Spin- and valley-polarized electrons in graphene's n = 2 Landau level at ν = 4/5 with Rytova–Keldysh repulsion: bounds in the thermodynamic limit

Spin- and valley-polarized electrons are restricted to graphene's n = 2 Landau level of the infinite plane, at filling ν = 4/5. In units of the magnetic length ℓ and e²/ℓ, the potential's Fourier transform is 2πf(q)/q with f = 1/(1 + 2 q), the level's form factor is F(q) exp(−q²/4) with F = 1 − (3/4) q² + (1/16) q⁴, and a uniform background cancels the q = 0 term. Bound e, the least energy per particle of a translation-invariant state.

Bounds are rounded outwards (lower ones down, upper ones up). Gaps come from the printed numbers.

A full level has the exchange energy −X, with X = ½∫ f F² exp(−q²/2) dq ≈ 0.196433 (rounded up), and uniform Hartree–Fock has e₀ = −νX ≈ −0.15715. Fourier components b_G of the local filling add Σ b_G² U(G)/(2ν), where U is the direct minus the exchange potential. These periodic states (the crystals are triangular), averaged over translations, bound e from above. Each shows its first shells with |b_G| > 0.002, with U at the unrounded G, and r collects the other shells and the rounding.
Stripes of wave number 1, G ≈ 1.00, 2.00, 3.00: e₀ + (5/8)·[2·0.187²·(−0.340) + 2·0.151²·(−0.302) + 2·0.101²·(−0.282) + r] ≤ −0.185, with r ≈ −0.002.
Hole crystal, G ≈ 1.20, 2.09, 2.41: e₀ + (5/8)·[6·0.139²·(−0.350) + 6·0.067²·(−0.301) + 6·0.047²·(−0.296) + r] ≤ −0.19067, with r ≈ −0.00104.
Two-hole bubbles, G ≈ 0.85, 1.48, 1.70: e₀ + (5/8)·[6·0.137²·(−0.295) + 6·0.053²·(−0.331) + 6·0.027²·(−0.314) + r] ≤ −0.186, with r ≈ −0.007.
Three-hole bubbles, G ≈ 0.70, 1.20, 1.39: e₀ + (5/8)·[6·0.136²·(−0.174) + 6·0.050²·(−0.350) + 6·0.023²·(−0.338) + r] ≤ −0.178, with r ≈ −0.008.

The pair projector on relative angular momentum m has the Fourier transform 4π L_m(q²) exp(−q²/2), with Laguerre's L_m. A positive-definite interaction costs at least its Hartree energy less its self-energy, which for that projector is ν − (−1)^m per particle. Pairs with even m don't occur, so their energies can be changed freely, and the others can be lowered. So add any pair energies w_m with w_m ≤ 0 for odd m and P(q) = f F² + 2q Σ w_m L_m(q²) ≥ 0 for q ≥ 0. As hole pairs can't be negative, the number of pairs per particle at each odd m is also at least 2(2ν − 1)/ν = 3/2. Then e ≥ −X − (1/5) Σ_even w_m + (3/10) Σ_odd w_m.
With w₀, …, w₄ = −0.0069, 0, −0.0043, −0.0047, 0.0001, Σ w_m L_m(x) = −0.0158 + 0.0223 x − 0.0178 x²/2! + 0.0043 x³/3! + 0.0001 x⁴/4!, at x = q². An exact root count shows P ≥ 0, with local minima of 0.00018 at q ≈ 1.23 and 0.0056 at q ≈ 2.73. So e ≥ −0.196433 + (−1/5)·(−0.0111) + (3/10)·(−0.0047) ≥ −0.19563.
With w₀, …, w₆ = −0.023, −0.0066, −0.0124, −0.0108, −0.0056, −0.0016, 0, Σ w_m L_m(x) = −0.06 + 0.0942 x − 0.0944 x²/2! + 0.0492 x³/3! − 0.0136 x⁴/4! + 0.0016 x⁵/5!, at x = q². An exact root count shows P ≥ 0, with local minima of 2.6×10⁻⁵ at q ≈ 1.24, 0.00090 at q ≈ 2.37 and 0.18 at q ≈ 3.62. So e ≥ −0.196433 + (−1/5)·(−0.041) + (3/10)·(−0.019) ≥ −0.19394.

The table gives the best such bound, with w_m to six places, as more m are used, so its rows are separate certificates that can beat the more coarsely rounded working above. It also describes the dual optimum (uncertified): the rings where P = 0, which carry all its structure factor, and its pairs per particle in each channel, which would be 8/5 without correlations.
m ≤ | e ≥ | gap | first rings, q | pairs, m = 1, 3, … | time
0 | −0.19644 | 17% | – | – | 40 ms
2 | −0.19644 | 17% | – | – | 0.1 s
4 | −0.19554 | 15% | 1.24, 2.73 | 1.54, 1.50 | 0.1 s
6 | −0.19389 | 9.6% | 1.24, 2.38, 3.71 | 1.50, 1.50, 1.50 | 0.4 s
8 | −0.19366 | 8.9% | 1.22, 2.27, 3.38 | 1.50, 1.50, 1.50, 1.50 | 0.3 s
12 | −0.19365 | 8.9% | 1.22, 2.26, 3.37 | 1.50, 1.50, 1.50, 1.51 | 0.3 s
20 | −0.19359 | 8.7% | 1.21, 2.17, 2.67 | 1.50, 1.50, 1.50, 1.60 | 0.6 s
32 | −0.19357 | 8.7% | 1.20, 2.05, 2.41 | 1.50, 1.50, 1.50, 1.62 | 1 s
So −0.19357 ≤ e ≤ −0.19067, with the lower bound from the row m ≤ 32, whose own certificate isn't printed. Gaps are shares of e₀ − (−0.19067) = 0.03352, and include the trial state's error.

Other fillings, with m ≤ 20:
ν | e ≥ | e ≤ | best state tried
1/6 | −0.18068 | −0.17140 | electron crystal
1/4 | −0.18799 | −0.17363 | electron crystal
1/3 | −0.19102 | −0.17700 | two-electron bubbles
2/5 | −0.19278 | −0.17854 | two-electron bubbles
1/2 | −0.19522 | −0.17940 | three-electron bubbles